The magnetization curve of a spin-½ Heisenberg strip with four sites, one square and three hexagons per cell

Each cell n ∈ ℤ has spins aₙ, bₙ, cₙ and dₙ of length ½ (ħ = 1), and

H = H₀ − h Sᶻ_total, with H₀ = Σₙ [aₙ·bₙ + aₙ·aₙ₊₁ + bₙ·bₙ₊₁ − bₙ·dₙ − cₙ·aₙ₊₁ + dₙ·cₙ₊₁].

Bound M, the ground state's Sᶻ per cell, for h ≥ 0.

Bounds on energies, M and h are rounded outwards (lower ones down, upper ones up). Widths come from the printed bounds.

Let e(h) be the ground-state energy per cell. At h = 1.75, the translates of

K = 0.6 a₁·b₁ + 0.4 a₂·b₂ + a₁·a₂ + b₁·b₂ − b₁·d₁ − c₁·a₂ + d₁·c₂ − 1.15 aᶻ₁ − 0.6 aᶻ₂ − 0.8 bᶻ₁ − 0.95 bᶻ₂ − 1.05 cᶻ₁ − 0.7 cᶻ₂ − 1.75 dᶻ₁

add up to H. The lowest sectors of K begin at −3.259 for total Sᶻ = ½ (35 states), −3.440 for 3/2 (21), −3.4412 for 5/2 (7) and −3 for 7/2 (1). So e(1.75) ≥ −3.442.

Below, L ≤ e comes in the same way from clusters of up to eleven spins, with optimized weights. These are separate certificates, which are not printed, and L(1.75) = −3.328 improves on the bound from K. A matrix-product state with ⟨H₀⟩ ≤ ε and magnetization m (both rounded safely) gives e ≤ U = ε − hm, rounded up. Reversing all spins shows that M ≥ 0 for h > 0. A ground state at h is a trial state at h′, so (h′ − h)M ≤ U(h) − L(h′), and the best h′ on each side gives the last column. A cluster certificate proves M = 2 for h > 2.619.

h | ε | m | U | L | proved M
0 | −2.0696 | 0 | −2.0696 | −2.209 | within ±0.30
0.25 | −2.062 | 0.0365 | −2.0711 | −2.215 | 0 to 0.45
0.5 | −2.0055 | 0.1835 | −2.0972 | −2.239 | 0 to 0.66
0.75 | −1.8414 | 0.4405 | −2.1717 | −2.292 | 0 to 1.00
1 | −1.4891 | 0.8416 | −2.3307 | −2.427 | 0.18 to 1.33
1.25 | −1.1133 | 1.1787 | −2.5866 | −2.671 | 0.63 to 1.49
1.5 | −0.8538 | 1.369 | −2.9073 | −2.998 | 0.96 to 1.61
1.75 | −0.6476 | 1.4963 | −3.2661 | −3.328 | 1.19 to 1.70
2 | −0.4434 | 1.6053 | −3.654 | −3.708 | 1.31 to 1.78
2.25 | −0.215 | 1.7127 | −4.0685 | −4.124 | 1.48 to 1.87
2.5 | 0.0982 | 1.8441 | −4.512 | −4.54 | 1.60 to 1.96
2.75 | 0.5 | 2 | −5 | −5 | 2

The trial magnetization rises at every step of this grid until it saturates.

At h = 1.25, the rows 1 and 1.75 give (−2.427 + 2.5866)/0.25 ≤ M ≤ (−2.5866 + 3.328)/0.5. That interval depends on the cluster (a run of sites in the order a₁, b₁, c₁, d₁, a₂, …) as follows.

best of up to three clusters of each length, by the sum of both L | L(1) | L(1.75) | M(1.25) | width, as a part of saturation | time
a₁…c₂ | −2.629 | −3.442 | 0 to 1.72 | 86% | 0.1 s
a₁…d₂ | −2.629 | −3.435 | 0 to 1.70 | 85% | 0.2 s
a₁…a₃ | −2.532 | −3.375 | 0.21 to 1.58 | 69% | 0.3 s
a₁…b₃ | −2.443 | −3.329 | 0.57 to 1.49 | 46% | 0.6 s
first table (up to 11 spins) | −2.427 | −3.328 | 0.63 to 1.49 | 43% | 2 s

The rounded table can't prove an exactly flat plateau, but it limits how wide one can be. A state of magnetization M has ⟨H₀⟩ ≥ L + hM for every row of the first table. To be a ground state it must lie at or below every trial energy, which is possible only between the fields listed here for chosen values of M.

M | ⟨H₀⟩ ≥ | lowest h | highest h
0 | −2.209 | 0 | (−1.8414 + 2.209)/0.4405 ≤ 0.84
1 | −1.421 | (−1.421 + 1.8414)/(1 − 0.4405) ≥ 0.75 | (−0.8538 + 1.421)/(1.369 − 1) ≤ 1.54